A moment hierarchy for spins 1 on a polyhedron of 8 quadrilaterals, 4 pentagons and 8 hexagons

All 32 sites have spin s = 1. H = Σ J Sᵢ·Sⱼ over 50 bonds:
J = 1 on the path 1–2–…–32, 1–5, 1–16, 2–15, 3–10, 4–9, 6–18, 7–20, 8–21, 10–25, 11–26, 12–15, 13–27, 14–32, 17–31, 19–31, 21–24, 22–30, 23–28, 29–32
It has 1.9×10¹⁵ states and 8 site symmetries. Enclose its ground-state energy E₀.

Bounds are rounded outwards (lower ones down, upper ones up). Gaps and percentages come from the printed bounds.

Luttinger–Tisza. As a matrix, J + diag(μ) ⪰ 0 for μ = 2.62 on {1,2,3,4,7,11,12,13,18,19,20,22,23,26,29,30}, 2.52 on {5,6,27,28}, 2.98 on {8,9,14,16,17,24,25,32} and 3.95 on {10,15,21,31}. Then H + ½Σ μSᵢ² is a sum of squares, and E₀ ≥ −½Σ μ s(s+1) = −½(16×2.62×2 + 4×2.52×2 + 8×2.98×2 + 4×3.95×2) ≥ −91.640. With s² instead, unentangled states have ⟨H⟩ ≥ −45.820.

Or split H into solvable pieces and their symmetry images, and add up the minima. S(A) sums the spins on the sites A:
  0.5 S₁₀·S(3,9,11,25) ≥ −0.5×1×(4 + 1) = −2.5; likewise S₁₅·S(2,12,14,16), S₂₁·S(8,20,22,24) and S₃₁·S(17,19,30,32)
  0.5 S₁·S(2,5,16) ≥ −0.5×1×(3 + 1) = −2 [8 images]
  0.5 S₂·S(1,3,15) ≥ −0.5×1×(3 + 1) = −2 [8 images]
  0.5 S₅·S(1,4,6) ≥ −0.5×1×(3 + 1) = −2; likewise S₆·S(5,7,18), S₂₇·S(13,26,28) and S₂₈·S(23,27,29)
  0.5 S₈·S(7,9,21) ≥ −0.5×1×(3 + 1) = −2 [8 images]
Pairs in several pieces get their full J: 2×0.5 = 1 on 1–2, 1–5, 1–16, 2–3, 2–15, 5–6, 8–9, 8–21 (and pairs equivalent by symmetry). So E₀ ≥ −4×2.5 − 8×2 − 8×2 − 4×2 − 8×2 = −66. Luttinger–Tisza's optimum would make 0.5 S₁₀·S(3,9,11,25) ≈ −3.9, below its minimum.

Singlets on 1–16, 2–3, 4–9, 5–6, 7–20, 8–21, 10–25, 11–26, 12–15, 13–27, 14–32, 17–31, 18–19, 22–30, 23–24, 28–29 give E₀ ≤ −16×2 = −32.

Matrix-product states of spin 0 keeping 10, 30, 100 and 300 multiplets (110 s) certify E₀ ≤ −53.340, −56.007, −57.172 and −57.476. From below, minimize ⟨H⟩ over moments that obey ⟨O†O⟩ ≥ 0 for O in a growing span of operators, and two commutator conditions that any ground state meets. Quadratics are Sᵢ·Sⱼ, Sᵢ×Sⱼ and the symmetric traceless tensors SᵢᵃSⱼᵇ (also with i = j). Gaps are relative to the best trial energy, −57.476:
  the identity and the 32 spins, which is Luttinger–Tisza with the best μ (77 moments, <0.1 s): E₀ ≥ −91.517, gap 59%
  + quadratics on the 50 bonds (843 moments, 0.5 s): E₀ ≥ −60.415, gap 5.1%
  + ⟨[H, Sᵢ·Sⱼ×Sₖ]⟩ = 0 on connected sites, where it needs no new moments (843 moments, 0.8 s): no equation qualifies yet, so no gain
  + ⟨[O†, [H, O]]⟩ ≥ 0 on bonds (860 moments, 1 s): no gain at this precision
So −1.8880 ≤ E₀/32 ≤ −1.7961. Entanglement gains at least −45.82 + 57.476 = 11.656, and the enclosure's width, 2.939, is 25% of that.

The quadratics gain 31.102 in reaching −60.415. That bound falls to −65.198 (15% of the gain lost) without Sᵢ·Sⱼ, falls to −84.297 (77% of the gain lost) without Sᵢ×Sⱼ and barely changes without the tensors.

Uncertified mean ⟨Sᵢ·Sⱼ⟩ in the last relaxation (trial state in brackets), for 62 of the 496 pairs:
  distance 1: −1.213 (−1.165) on 8 pairs like 1–2, −1.089 (−0.945) on 8 pairs like 1–5, −1.304 (−1.292) on 8 pairs like 1–16, −1.138 (−1.042) on 4 pairs like 2–3, −1.212 (−1.179) on 8 pairs like 2–15, −1.346 (−1.356) on 2 pairs like 5–6, −1.278 (−1.209) on 4 pairs like 8–9
  distance 2: 0.386 (0.363) on 8 pairs like 1–3
  distance 3: −0.210 (−0.094) on 4 pairs like 1–7
  distance 4: 0.011 (−0.038) on 8 pairs like 1–8
The pieces' gap of 15% arises as the trial state's unrounded correlations give 0.5 S₁₀·S(3,9,11,25) ≈ −2.32 against −2.5, 0.5 S₁·S(2,5,16) ≈ −1.70 against −2, 0.5 S₂·S(1,3,15) ≈ −1.69 against −2, 0.5 S₅·S(1,4,6) ≈ −1.62 against −2 and 0.5 S₈·S(7,9,21) ≈ −1.82 against −2.

With ⟨H⟩ at most the trial energy, quadratics and commutators certify that in any ground state ⟨Sᵢ·Sⱼ⟩, averaged over the 8 pairs like 1–5, is in [−1.486, −0.279], out of [−2, 1]. Likewise S(S+1) ≤ 117.7, so the total spin is at most 10.